Ising model on the rock-salt lattice, with J₁, J₂, J₂′ and h

The infinite rock-salt lattice consists of the integer points (x, y, z), of type A where x + y + z is even and B where it is odd, with metric R² = x² + y² + z². Each site has a spin σ = ±1, and H = Σ J σᵢσⱼ − Σ h σᵢ, counting each pair once, with couplings labelled by symmetry class.

class | R² | example | pairs per site
1 | 1 | (0,0,0) to (1,0,0), A–B | 3
2 | 2 | (0,0,0) to (1,1,0), A–A | 3
2′ | 2 | (1,0,0) to (0,1,0), B–B | 3

Bound the ground-state energy per site, E₀, for (J₁, J₂, J₂′, h) = (−5, 4, 5, 22), (5, −3, 4, 48), (4, 1, −1, 14) and (6, 4, 1, 17).

With spatial averages M = ⟨σ⟩ and C = ⟨σᵢσⱼ⟩, the energy per site is E = 3J₁C₁ + 3J₂C₂ + 3J₂′C₂′ − (1/2)hM_A − (1/2)hM_B. An inequality that holds in every state of a small cluster can be averaged over all the cluster's symmetry images. That makes it a linear constraint on these moments in any configuration, periodic or not. Below, a, b, c, … are the values on a cluster's sites, in order, and brackets give the classes of their pairs. Each step adds a constraint that the last optimum violates, and minimizes E again. The steps were picked from a wider search, with the final certificate known.

For (−5, 4, 5, 22), E = −11M_A − 11M_B − 15C₁ + 12C₂ + 15C₂′. Term by term, E ≥ −64 at the moments (M_A, M_B, C₁, C₂, C₂′) = (1, 1, 1, −1, −1).
On the pair a (1,0,0), b (0,1,0) [types BB; in class 2′], L₁ = ⟨(1−a)(1−b)⟩ = 1 − 2M_B + C₂′ ≥ 0. It was −2 at the last optimum; now linear programming gives E ≥ −53 at (1, 0, 1, −1, −1).
On (0,0,0), (1,1,0) [types AA; in class 2], L₂ = ⟨(1−a)(1−b)⟩ = 1 − 2M_A + C₂ ≥ 0. It was −2; now E ≥ −42 at (0, 0, 1, −1, −1).
On the right triangle a (0,0,0), b (1,0,0), c (0,1,0) [types ABB; ab, ac in class 1; bc in 2′], ⟨(b+c−a)²⟩ = 3 − 4C₁ + 2C₂′ ≥ 1, as the sum is odd, so L₃ = 1 − 2C₁ + C₂′ ≥ 0. It was −2; now E ≥ −27 at (0, 0, 0, −1, −1).
On (1,0,0), (0,1,0), (0,0,1) [types BBB; all pairs in class 2′], (a+b+c)² ≥ 1 gives L₄ = 1 + 3C₂′ ≥ 0. It was −2; now E ≥ −77/3 at (0, 1/3, 1/3, −1, −1/3).
On (0,0,0), (1,0,0), (1,1,0) [types ABA; ab, bc in 1; ac in 2], (a−b+c)² ≥ 1 gives L₅ = 1 − 2C₁ + C₂ ≥ 0. It was −2/3; now E ≥ −64/3 at (1/3, 1/3, 1/3, −1/3, −1/3).
On the regular tetrahedron a (1,0,0), b (0,1,0), c (0,0,1), d (1,1,1) [types BBBB; all pairs in class 2′], ⟨(a+b+c+d−1)²⟩ = 5 − 8M_B + 12C₂′ ≥ 1, so L₆ = 1 − 2M_B + 3C₂′ ≥ 0. It was −2/3; now E ≥ −37/2 at (1/2, 1/2, 1/2, 0, 0).
On the tetrahedron a (0,0,0), b (1,0,0), c (1,1,0), d (1,0,1) [types ABAA; ab, bc, bd in 1; ac, ad, cd in 2], ⟨(a−b+c+d−1)²⟩ = 5 − 6M_A + 2M_B − 6C₁ + 6C₂ ≥ 1, so L₇ = 2 − 3M_A + M_B − 3C₁ + 3C₂ ≥ 0. It was −1/2; now E ≥ −50/3 at (1/3, 1/2, 1/2, 0, 0).
On the tetrahedron a (0,0,0), b (1,0,0), c (0,1,0), d (0,0,1) [types ABBB; ab, ac, ad in 1; bc, bd, cd in 2′], ⟨(b+c+d−a−1)²⟩ = 5 + 2M_A − 6M_B − 6C₁ + 6C₂′ ≥ 1, so L₈ = 2 + M_A − 3M_B − 3C₁ + 3C₂′ ≥ 0. It was −2/3; now E ≥ −16 at (1/2, 1/2, 1/3, 0, 0).
The certificate is E + 16 = 3L₁ + 3L₆ + 4L₇ + L₈, in which no term is negative. From above, a search of periodic cells suggests σ = −1 only at (0,0,0), (1,0,0), with periods (2,0,0), (0,2,0), (0,0,2) (8-site cell). Per cell 8 of 24, 12 of 24 and 12 of 24 pairs are antiparallel, which matches the optimum, so E₀ = −16.
Relative to the ordering energy (a uniformly random configuration’s energy minus this one’s), 16, the gap went 300%, 231%, 163%, 69%, 60%, 33%, 16%, 4.2%, 0, and dropping one constraint reopens it to 13% (L₁), 13% (L₆), 13% (L₇) or 4.2% (L₈). For general couplings the multipliers are (3J₁ + 9J₂ − 3J₂′)/2 on L₁, (3h − 6J₁ − 24J₂)/4 on L₂, (4J₁ + 6J₂ + 6J₂′ − h)/4 on L₆, (2J₁ + 12J₂ − h)/4 on L₇ and (h − 6J₁ − 12J₂)/4 on L₈. Varying h alone, the proof holds for 22 ≤ h ≤ 34. Above 34 the structure is beaten by σ = +1 everywhere, with moments (1, 1, 1, 1, 1).

For (5, −3, 4, 48), E = −24M_A − 24M_B + 15C₁ − 9C₂ + 12C₂′. With L₁ to L₈, E ≥ −60 at (1, 1, −1, 1, 1).
On (0,0,0), (1,0,0) [types AB; in class 1], L₉ = ⟨(1−a)(1−b)⟩ = 1 − M_A − M_B + C₁ ≥ 0. It was −2; now E ≥ −75/2 at (1, 1/2, 1/2, 1, 0).
The certificate is E + 75/2 = (3/4)L₁ + (15/4)L₆ + 15L₉ + 9(1 − M_A) + 9(1 − C₂). Take σ = −1 only at (1,0,0), with periods (2,0,0), (0,2,0), (0,0,2) (8-site cell). Per cell 6 of 24, 0 of 24 and 12 of 24 pairs are antiparallel, which matches the optimum, so E₀ = −75/2.
Relative to the ordering energy, 75/2, the gap went 60%, 0, and dropping one constraint reopens it to 6.7% (L₆) or 60% (L₉). Dropping just L₁ costs nothing. The simpler choice of σ = −1 only at (0,0,1), with periods (1,0,1), (1,0,−1), (0,2,0) (4-site cell) has moments (1, 0, 0, 1, −1/3), so the certificate's nonzero term is L₁ = 2/3, and it lies (3/4)·(2/3) = 1/2 above the lower bound.

For (4, 1, −1, 14), E = −7M_A − 7M_B + 12C₁ + 3C₂ − 3C₂′. With L₁ to L₉, E ≥ −18 at (0, 0, −1, −1, 1).
On the sites of L₅, (a+b+c)² ≥ 1 gives L₁₀ = 1 + 2C₁ + C₂ ≥ 0. It was −2; now E ≥ −13 at (0, 1, 0, −1, 1).
On (0,0,0), (1,1,0), (1,0,1) [types AAA; all pairs in class 2], (a+b+c)² ≥ 1 gives L₁₁ = 1 + 3C₂ ≥ 0. It was −2; now E ≥ −38/3 at (1/3, 1/3, −1/3, −1/3, 1).
On the sites of L₇, ⟨(a+b+c+d−1)²⟩ = 5 − 6M_A − 2M_B + 6C₁ + 6C₂ ≥ 1, so L₁₂ = 2 − 3M_A − M_B + 3C₁ + 3C₂ ≥ 0. It was −4/3, but (−1/3, 1, −1/3, −1/3, 1) still reaches −38/3.
On the regular tetrahedron a (0,0,0), b (1,1,0), c (1,0,1), d (0,1,1) [types AAAA; all pairs in class 2], ⟨(a+b+c+d+1)²⟩ = 5 + 8M_A + 12C₂ ≥ 1, so L₁₃ = 1 + 2M_A + 3C₂ ≥ 0. It was −2/3; now E ≥ −63/5 at (−1/5, 4/5, −2/5, −1/5, 1).
On a (0,0,0), b (1,0,0), c (1,1,0), d (1,0,1), e (0,1,1) [types ABAAA], add these lines, whose means follow the arrows:
  e → M_A
  −b → −M_B
  ab + bc + bd → 3C₁
  ac + ad + ae + cd + ce + de → 6C₂
Over 2⁵ states the least sum is −3, so L₁₄ = 3 + M_A − M_B + 3C₁ + 6C₂ ≥ 0. It was −2/5; now E ≥ −88/7 at (−1/7, 5/7, −3/7, −1/7, 1).
On a (0,0,0), b (1,0,0), c (0,1,0), d (1,1,0), e (1,0,1), f (0,1,1) [types ABBAAA], add:
  −(a + d) → −2M_A
  −(b + c) → −2M_B
  ab + ac + bd + be + cd + cf → 6C₁
  ad + ae + af + de + df + ef → 6C₂
Over 2⁶ states the least sum is −4, so L₁₅ = 2 − M_A − M_B + 3C₁ + 3C₂ ≥ 0. It was −2/7; now E ≥ −25/2 at (0, 1/2, −1/2, 0, 1).
The certificate is E + 25/2 = (27/4)L₉ + (9/4)L₁₀ + (1/4)L₁₅ + 3(1 − C₂′). Take σ = −1 only at (0,0,0), (1,1,0), (1,0,1), with periods (2,0,0), (0,2,0), (0,0,2) (8-site cell). Per cell 18 of 24, 12 of 24 and 0 of 24 pairs are antiparallel, and the moments are (−1/2, 1, −1/2, 0, 1), so E₀ = −25/2.
Relative to the ordering energy, 25/2, the gap went 44%, 4.0%, 1.3%, 1.3%, 0.80%, 0.57%, 0, and dropping one constraint reopens it to 71% (L₉), 12% (L₁₀) or 0.57% (L₁₅). The simpler choice of σ = −1 on type A and σ = +1 on type B has moments (−1, 1, −1, 1, 1), so the certificate's nonzero term is L₁₅ = 2, and it lies (1/4)·2 = 1/2 above the lower bound.

For (6, 4, 1, 17), E = −(17/2)M_A − (17/2)M_B + 18C₁ + 12C₂ + 3C₂′. With L₁ to L₁₅, E ≥ −53/4 at (0, 1/2, −1/2, 0, 0).
On the square a (0,0,0), b (1,0,0), c (0,1,0), d (1,1,0) [types ABBA; ab, ac, bd, cd in 1; ad in 2; bc in 2′], ⟨(a+b+c+d−1)²⟩ = 5 − 4M_A − 4M_B + 8C₁ + 2C₂ + 2C₂′ ≥ 1, so L₁₆ = 2 − 2M_A − 2M_B + 4C₁ + C₂ + C₂′ ≥ 0. It was −1; now E ≥ −45/4 at (0, 1/2, −1/6, −1/3, 0).
The certificate is E + 45/4 = (3/8)L₁ + L₁₂ + (5/8)L₁₃ + (3/2)L₁₅ + (21/8)L₁₆. Take σ = −1 only at (0,0,0), (0,1,0), (1,0,1), with periods (2,0,0), (0,2,0), (0,0,2) (8-site cell). Per cell 14 of 24, 16 of 24 and 12 of 24 pairs are antiparallel, which matches the optimum, so E₀ = −45/4.
Relative to the ordering energy, 45/4, the gap went 18%, 0, and dropping one constraint reopens it to 2.2% (L₁), 2.2% (L₁₂), 1.2% (L₁₅) or 18% (L₁₆). Dropping just L₁₃ costs nothing. As C₂ = −1/3 + (1/3)L₁₂ + (1/3)L₁₃ − (1/3)L₁₅, any configuration within ε of E₀ has −1/3 − (2/9)ε ≤ C₂ ≤ −1/3 + (8/15)ε.

The searches whose results were kept took 0.8 s.